Moment hierarchy for the spin-1 Heisenberg model on a modulated square lattice, J = (1, 0.2)

Spins 1 sit on an infinite square lattice with a periodic pattern of couplings. Its 2D cell has four sites (A, B1, B2, C), and B1(0,−1) is B1 shifted by (0,−1) cells. Each cell's eight bonds form two symmetry classes:
class 1, J₁ = 1: A–B1, A–B1(0,−1), A–B2, A–B2(1,0) (making a connected net)
class 2, J₂ = 0.2: B1–C, B1–C(1,0), B2–C, B2–C(0,−1) (making a connected net)
H = Σ J Sᵢ·Sⱼ counts each bond once, with ħ = 1. Bound the ground-state energy per site, e.

Bounds and proved ranges are rounded outwards (lower ends down, upper ends up), and a tiny safety margin can shift even round values. Gaps and percentages come from the printed numbers.

Let c₁, c₂ be the means of ⟨S·S⟩ over each class. Then e = c₁ + 0.2 c₂. Squares give a first bound. Their four-spin terms cancel by S×S = iS, and an unbonded pair is given its extreme S·S.
Let S be A's spin, and L₁ the sum over B1, B1(0,−1), B2, B2(1,0). For U = −5S − L₁ + iS×L₁ and V = 5 + S·L₁,
  0 ≤ U†·U + V² = 75 + 27S·L₁ + 3L₁².
On average S·L₁ = 4c₁ and L₁² ≤ 20, so 108c₁ ≥ −135.
Let S be B1's spin, and L₁ the sum over A, A(0,1) and L₂ the sum over C, C(1,0). For U = −5S − L₁ − L₂ + iS×(L₁ + L₂) and V = 5 + S·(L₁ + L₂),
  0 ≤ U†·U + V² = 75 + 27S·L₁ + 27S·L₂ + 3L₁² + 6L₁·L₂ + 3L₂².
On average S·L₁ = 2c₁, S·L₂ = 2c₂, L₁² ≤ 6, L₁·L₂ ≤ 4 and L₂² ≤ 6, so 54c₁ + 54c₂ ≥ −135.
Multiplying by 0.007407 and 0.003704 and adding gives e ≥ −1.49999 + R, with the remainder R = 0.00003 c₁ − 0.00002 c₂ (rounded away from zero). Since c₁ ≥ −2 and c₂ ≤ 1, R ≥ −0.00008. So e ≥ −1.5001.

Any state bounds e from above. These repeat a unit along the given cell vectors, perhaps with commuting or disjoint gates on top, so that interval arithmetic can evaluate them on the infinite lattice.
optimized unit | repeated by | e ≤
four unentangled spins | (1,0) (0,1) | −1.2 + 10⁻⁶
four spins with 8 commuting gates exp(−iθSᶻSᶻ), one a bond, in local axes | (1,0) (0,1) | −1.3808
two 10-site and four 1-site clusters | (2,0) (0,3) | −1.3377
two 10-site and four 1-site clusters joined by six 3-site and one 2-site gate | (2,0) (0,3) | −1.3981

The matrix ⟨P†Q⟩ over any list of operators is positive semidefinite in every state. A ground state averaged over symmetries keeps its energy, so entries can be equated under translations and 8 point operations, and many vanish or coincide by spin symmetries and time reversal. Optimizing over the remaining entries, or moments, is a semidefinite program, whose dual certificate is verified in interval arithmetic. Lists are centred on A, B1 and C, with 1 included, and reach is the sum of an operator's sites' distances from the centre, in bonds. For example, with A, B1, B2 as sites 0 to 2, the matrix's real part, summed over components, includes
P \ Q | S₀ | S₁ | S₂ | iS₀×S₁ | iS₀×S₂
S₀ | 2 | c₁ | c₁ | −c₁ | −c₁
S₁ | c₁ | 2 | ⟨S₁·S₂⟩ | c₁ | 0
S₂ | c₁ | ⟨S₁·S₂⟩ | 2 | 0 | c₁
iS₀×S₁ | −c₁ | c₁ | 0 | 4 − c₁ − ⟨(S₀·S₁)²⟩ | 2⟨S₁·S₂⟩ − Re⟨(S₀·S₁)(S₀·S₂)⟩
iS₀×S₂ | −c₁ | 0 | c₁ | 2⟨S₁·S₂⟩ − Re⟨(S₀·S₁)(S₀·S₂)⟩ | 4 − c₁ − ⟨(S₀·S₂)²⟩

rung | operators added (how many at each centre) | moments | e ≥ | relative gap to −1.3981 | uncertified c₁, c₂ | seconds
1 | Sᵢ to reach 1 (5+5+5) | 8 | −2.4001 | 72% | −2.000, −2.000 | <0.1
2 | Sᵢ to reach 4 (41+41+41) | 62 | −2.4001 | 72% | −2.000, −2.000 | <0.1
3 | Sᵢ·Sⱼ on bonds to reach 5 (36+36+36) | 145 | −2.4001 | 72% | −2.000, −2.000 | <0.1
4 | Sᵢ×Sⱼ on bonds to reach 5 (36+36+36) | 292 | −1.4739 | 5.4% | −1.254, −1.102 | 0.2
5 | rank-2 SᵢSⱼ on bonds to reach 5 (36+36+36) | 292 | −1.4738 | 5.4% | −1.253, −1.102 | 0.2
6 | products of spins two steps apart to reach 2 (42+42+42) | 673 | −1.4417 | 3.1% | −1.214, −1.141 | 0.5
7 | three-spin products to reach 3 (72+72+72) | 1331 | −1.4365 | 2.7% | −1.211, −1.128 | 1
8 | Sᵢ to reach 8 (145+145+145); Sᵢ·Sⱼ on bonds to reach 7 (64+64+64); Sᵢ×Sⱼ on bonds to reach 11 (144+144+144); rank-2 SᵢSⱼ on bonds to reach 7 (64+64+64); products of spins two steps apart to reach 4 (138+138+138) | 4449 | −1.4286 | 2.2% | −1.206, −1.111 | 44
Rank 2 is the symmetric traceless part of the tensor product, and pairs two steps apart get all three products. Three-spin products live on connected triples, as Sᵢ(Sⱼ·Sₖ) and Sᵢ·(Sⱼ×Sₖ). The levels of a four-arm star require 4c₁ ≥ −5, but rungs 1, 2, 3, 4 and 5 have −8.000, −8.000, −8.000, −5.016 and −5.012. Rung 6 has −4.856.

Starting from rung 7's −1.4365, each group of operators is either dropped or extended by one shell, and the extensions' gains were used to choose rung 8:
operators | e ≥ if dropped | next reach (how many) | moments | e ≥ if extended
Sᵢ | −1.4682 | 5 (61+61+61) | 1578 | −1.4337
Sᵢ·Sⱼ on bonds | −1.4400 | 7 (64+64+64) | 1471 | −1.4365
Sᵢ×Sⱼ on bonds | −1.4650 | 7 (64+64+64) | 1607 | −1.4331
rank-2 SᵢSⱼ on bonds | −1.4365 | 7 (64+64+64) | 1747 | −1.4365
products of spins two steps apart | −1.4409 | 4 (138+138+138) | 1931 | −1.4347
three-spin products | −1.4417 | 4 (88+88+88) | 1560 | −1.4363
Dropping Sᵢ costs most, 0.0317 or 83% of that rung's gap. Of the extensions that were run, that of Sᵢ×Sⱼ on bonds gains most, 0.0034 or 8.9% of that rung's gap.

Rung 8 raises the −1.5001 worked out above to −1.4286, with a separate certificate that isn't printed. So −1.4286 ≤ e ≤ −1.3981, which is 0.1981 to 0.2286 below the unentangled state's −1.2. Quantum Monte Carlo on 1024 sites at temperature 1/20 gives an uncertified −1.4163 ± 0.0003, 40% of the way from the lower bound to the upper. Minimizing and maximizing a mean under rung 7 and e ≤ −1.3981 bounds it too.
symmetry-averaged mean | rung 8, uncertified | best trial state | proved range
c₁ | −1.206 | −1.201 | −1.220 to −1.157
c₂ | −1.111 | −0.987 | −1.203 to −0.890
S·S on A–C (2 steps) | 0.899 | not run | 0.669 to 0.981
S·S on A–A(1,0) (2 steps) | 0.788 | not run | 0.526 to 0.959
S·S on A–B1(1,0) (3 steps) | −0.787 | not run | −1.004 to −0.482
S·S on A–B1(0,1) (3 steps) | −0.781 | not run | −1.065 to −0.376 (valid, but the solve stopped short)
S·S on A–A(1,1) (4 steps) | 0.712 | not run | not run

At other values of the spin S, rung 7 and a state with commuting gates, its repeating unit and angles chosen afresh for each row, give these bounds, beside the rung's uncertified means, all divided by S²:
S | e/S² ≥ | e/S² ≤ | relative gap | c₁ | c₂ | S·S on A–C
1/2 | −1.6930 | −1.5852 | 6.8% | −1.43 | −1.30 | 0.85
3/2 | −1.3540 | −1.3179 | 2.7% | −1.14 | −1.08 | 0.94
2 | −1.3141 | −1.2874 | 2.1% | −1.10 | −1.06 | 0.95
5/2 | −1.2906 | −1.2694 | 1.7% | −1.08 | −1.05 | 0.96
3 | −1.2751 | −1.2576 | 1.4% | −1.07 | −1.04 | 0.97